Is there a gap in a qubit chain with the move 100 ↔ 110?

Each site of an infinite chain has the states |0⟩, |1⟩, and H = Σhᵢ, where hᵢ acts on 3 consecutive sites as P₁ + P₂, with orthogonal projectors on
P₁: 2|100⟩ − |110⟩
P₂: |111⟩
Bound Δ, the infimum of the positive spectrum over all finite defects and domain walls between zero-energy states.

All bounds are rounded outwards (lower ones down, upper ones up). The percentage width comes from the printed bounds.

Up to period 3, the repeating patterns on which no term acts are 0 and 01.

Upper bounds. H maps a finite defect in such patterns only to other shapes and positions of it, and any positive level among these is at least Δ. A search of hundreds of defects for low levels gave these examples:
- …000 1 1010… and …000 10 0101… form a closed class, which stays in place. On it 5H = [[1,−2], [−2,4]]. Here there is 1 zero mode, and the next level is 1.
- …000 111 1010…, …000 1110 0101…, …000 1100 0101… and …000 1000 0101… form a closed class, which stays in place. On it 5H = [[11,−2,0,0], [−2,10,−2,0], [0,−2,5,−2], [0,0,−2,4]]. Here the lowest level is at most 0.4429, a root of 125x⁴ − 750x³ + 1535x² − 1230x + 304.
- …000 11 1010…, …000 110 0101… and …000 100 0101… form a closed class, which stays in place. On it 5H = [[6,−2,0], [−2,5,−2], [0,−2,4]]. Here the lowest level is 2/5.

On 4 sites, h₁+h₂ splits the strings on which it acts into connected classes:
0100 0110 (and 1 more with this spectrum): [[4,−2], [−2,1]]/5, eigenvalues 0, 1
0111: 1
1000 1100 1110: [[4,−2,0], [−2,5,−2], [0,−2,6]]/5, eigenvalues 2/5, 1, 8/5
1111: 2

On 5 sites, h₁+h₂+h₃ has these classes:
00100 00110 (and 4 more with this spectrum): [[4,−2], [−2,1]]/5, eigenvalues 0, 1
00111 (and 1 more with this spectrum): 1
01000 01100 01110 (and 1 more with this spectrum): [[4,−2,0], [−2,5,−2], [0,−2,6]]/5, eigenvalues 2/5, 1, 8/5
01111: 2
10000 11000 11100 11110: [[4,−2,0,0], [−2,5,−2,0], [0,−2,10,−2], [0,0,−2,11]]/5, characteristic polynomial 125x⁴ − 750x³ + 1535x² − 1230x + 304, eigenvalues 0.443, 1.18, 1.82, 2.56
11111: 3

A short certificate, checked exactly, is M = 0.43{h₁,h₂} + 0.57{h₂,h₃} + {h₁,h₃} + ΣᵢΣ_P aᵢ(P) Pᵢ ≥ 0, where h = ΣP:
projector | a₁, a₂, a₃ | 1 − Σa
P₁ | 0.15, 0.35, 0.29 | 0.21
P₂ | 0.29, 0.49, 0.01 | 0.21
The anticommutators have total weight 1 at each distance up to 2, as in H², and farther terms commute and have products ≥ 0. So the translates of M add up to at most H² − 0.21H, and Δ ≥ 0.21. On each class of connected states on which a term acts, M is
00100 00110 (and 1 more with this spectrum): [[116,−58], [−58,29]]/500, eigenvalues 0, 29/100
00111 (and 1 more with this spectrum): 1/100
01000 01100 01110: [[700,−806,228], [−806,1211,−974], [228,−974,1940]]/2500, eigenvalues 0.00211, 0.408, 1.13
01001 01101: [[28,−14], [−14,7]]/100, eigenvalues 0, 7/20
01111: 41/25
10000 11000 11100 11110: [[300,−494,172,0], [−494,1119,−1322,228], [172,−1322,6366,−2974], [0,228,−2974,5815]]/2500, eigenvalues 0.0128, 0.395, 1.34, 3.70
10001 11001 11101: [[300,−494,172], [−494,1119,−866], [172,−866,1330]]/2500, eigenvalues 0.00374, 0.213, 0.883
10010 11010 (and 1 more with this spectrum): [[12,−6], [−6,3]]/100, eigenvalues 0, 3/20
11111: 479/100

Lower bounds. Let εₘ be the least nonzero level of m consecutive terms with open ends. Terms more than 2 apart commute, so their products are ≥ 0, and ‖h‖ ≤ 1. Squaring the block and adding its translates, as Knabe did, then gives Δ ≥ (mεₘ − 2²)/(m − 2), which no length below makes positive. More flexibly, a semidefinite program makes Σᵢⱼhᵢhⱼ/(m − |i − j|) − γΣhᵢ/m + Y⊗1 − 1⊗Y ≥ 0 on the block, where Y acts on the excited states of m − 1 terms, within each class of strings that they connect. Over all translates Y cancels and only distant products are missing, so H² ≥ γH and Δ ≥ γ.
m | largest matrix | εₘ ≥ | in the class of | unknowns in Y | γ | seconds
3 | 4 | 2/5 | 01000 | 10 | 0.399999 | 0.06
4 | 5 | 2/5 | 001000 | – | not run | 0.02
5 | 6 | 2/5 | 0001000 | – | not run | 0.03
6 | 9 | 2/5 | 00001000 | – | not run | 0.06
7 | 12 | 2/5 | 000001000 | – | not run | 0.09
8 | 16 | 2/5 | 0000001000 | – | not run | 0.2
9 | 20 | 0.399999 | 00000001000 | – | not run | 0.3

What mattered at m = 3. Each version of that inequality is limited by a worst block state (uncertified), whose products at distance 0, 1, … add up to about the best γ, in units of its energy. With Y = 0 it has 25, 50, 25% of its energy on successive terms (averaged over degenerate states), whereas Y forces equal shares.
version | % of its energy in the leading parts of h | products by distance | γ
Y = 0 | P₁: 72, P₂: 28 | 1.0000, −0.9000, ≈0 | 0.0999
full | P₁: 72, P₂: 28 | 1.000, −0.600, ≈0 | 0.399999

So 0.399999 ≤ Δ ≤ 2/5, a width of under 0.001% of the upper bound.